A parabolic quantum dot with Rashba coupling in a magnetic field

An electron in the continuum plane has H = ½π² + ½r² + (σ_xπ_y − σ_yπ_x), with π = p + 0.75(−y, x) for a field B = 1.5, Pauli matrices σ and ħ = m = e = 1. Enclose E, the second level with J = L_z + σ_z/2 = −5/2.

Bounds, including intermediate ones, are rounded outwards (lower ones down, upper ones up). Relative gaps and percentages come from the printed numbers.

The Fock–Darwin frequencies are Ω = √(1 + 0.5625) = 1.25 and Ω ± B/2 = 2 and 0.5. With n₊ and n₋ circular quanta, L_z = n₊ − n₋ and the energy is 1.25 + 2n₊ + ½n₋. The coupling raises n₊ while turning ↑ to ↓, with the squared element (1·2)²(n₊ + 1)/1.25 = 3.2(n₊ + 1), and raises n₋ while turning ↓ to ↑, with 0.2(n₋ + 1). The sector is a chain with energies aᵢ and bonds bᵢ from i to i + 1:
i | n₊, n₋, spin | aᵢ | bᵢ²
0 | 0, 2, ↓ | 2.25 | 0.6
1 | 0, 3, ↑ | 2.75 | 3.2
2 | 1, 3, ↓ | 4.75 | 0.8
3 | 1, 4, ↑ | 5.25 | 6.4
4 | 2, 4, ↓ | 7.25 | 1
5 | 2, 5, ↑ | 7.75 | 9.6
6 | 3, 5, ↓ | 9.75 | 1.2
7 | 3, 6, ↑ | 10.25 | 12.8
8 | 4, 6, ↓ | 12.25 | 1.4
9 | 4, 7, ↑ | 12.75 | 16

Cutting the chain gives upper bounds. For lower bounds, Cauchy–Schwarz trades each bond b of the tail for shifts −w and −b²/w of its two sites. If the tail then stays above ε, there are at most as many levels below ε as negative pivots dᵢ = aᵢ − ε − bᵢ²/dᵢ₊₁.

Keep 4 sites, with w alternating between 1.5 and 0.28 from b₃ on. Site 4 becomes 7.25 − 0.28 − 6.4/1.5 ≥ 2.703, and site 5 becomes 7.75 − 1.5 − 1/0.28 ≥ 2.678. Every two sites these rise by 0.37 and 1.8. At ε = 2.561:
  d₃ = 2.689 − 1.5 ≈ 1.189
  d₂ = 2.189 − 0.8/1.189 ≈ 1.51617
  d₁ = 0.189 − 3.2/1.51617 ≈ −1.9216
  d₀ = −0.311 + 0.6/1.9216 ≈ 0.0012
With one negative pivot, E ≥ 2.561. The plain cut at ε = 2.620 has
  d₃ = 2.63
  d₂ = 2.13 − 0.8/2.63 ≈ 1.82582
  d₁ = 0.13 − 3.2/1.82582 ≈ −1.62264
  d₀ = −0.37 + 0.6/1.62264 ≈ −0.00023
With two negative pivots, E ≤ 2.620.

Keep 8 sites, with w alternating between 1.4 and 0.16 from b₇ on. Site 8 becomes 12.25 − 0.16 − 12.8/1.4 ≥ 2.947142, and site 9 becomes 12.75 − 1.4 − 1.4/0.16 ≥ 2.600000. Every two sites these rise by 0.21 and 1.3. At ε = 2.566087:
  d₇ = 7.683913 − 1.4 ≈ 6.28
  d₆ = 7.183913 − 1.2/6.28 ≈ 6.993
  d₅ = 5.183913 − 9.6/6.993 ≈ 3.8111
  d₄ = 4.683913 − 1/3.8111 ≈ 4.421522
  d₃ = 2.683913 − 6.4/4.421522 ≈ 1.236448
  d₂ = 2.183913 − 0.8/1.236448 ≈ 1.536898
  d₁ = 0.183913 − 3.2/1.536898 ≈ −1.898203
  d₀ = −0.316087 + 0.6/1.898203 ≈ 0.0000014
With one negative pivot, E ≥ 2.566087. The plain cut at ε = 2.566100 has
  d₇ = 7.6839
  d₆ = 7.1839 − 1.2/7.6839 ≈ 7.0277293
  d₅ = 5.1839 − 9.6/7.0277293 ≈ 3.81788267
  d₄ = 4.6839 − 1/3.81788267 ≈ 4.421974717
  d₃ = 2.6839 − 6.4/4.421974717 ≈ 1.2365828149
  d₂ = 2.1839 − 0.8/1.2365828149 ≈ 1.5369558646
  d₁ = 0.1839 − 3.2/1.5369558646 ≈ −1.89813767
  d₀ = −0.3161 + 0.6/1.89813767 ≈ −0.00000069
With two negative pivots, E ≤ 2.566100.

In exact arithmetic, with gaps relative to the oscillator energy 1.25:
sites | first w | lower | upper | relative gap | seconds
2 | 2 | 2.2 | 3.4 | 0.96 | 0.03
3 | 0.8 | 2.54 | 2.67 | 0.10 | 0.04
4 | 1.5 | 2.561 | 2.620 | 0.047 | 0.05
5 | 0.27 | 2.5658 | 2.5720 | 0.0050 | 0.03
6 | 1.4 | 2.5660 | 2.5678 | 0.0014 | 0.04
8 | 1.4 | 2.566087 | 2.566100 | 1.0e-5 | 0.04
10 | 1.4 | 2.566088492 | 2.566088524 | 2.6e-8 | 0.04

The eigenstate's weights on sites 0 to 7 are about 0.64433, 0.10729, 0.14536, 0.07606, 0.02490, 0.00171, 3.4e-4 and 1.0e-5 (uncertified). They give ⟨σ_z⟩ ≈ −0.630. Second-order perturbation theory from site 1 gives 2.75 + 0.6/0.5 − 3.2/2 ≈ 2.350, which is below the best lower bound by 17% of 1.25.

The lowest level at six values of J:
J | without the coupling | lower | upper
3/2 | 3.25 | 1.50595 | 1.50596
1/2 | 1.25 | 0.17899 | 0.17900
−1/2 | 1.25 | 0.47054 | 0.47055
−3/2 | 1.75 | 0.82294 | 0.82295
−5/2 | 2.25 | 1.20151 | 1.20152
−7/2 | 2.75 | 1.59572 | 1.59574
Of these, J = 1/2 is the lowest.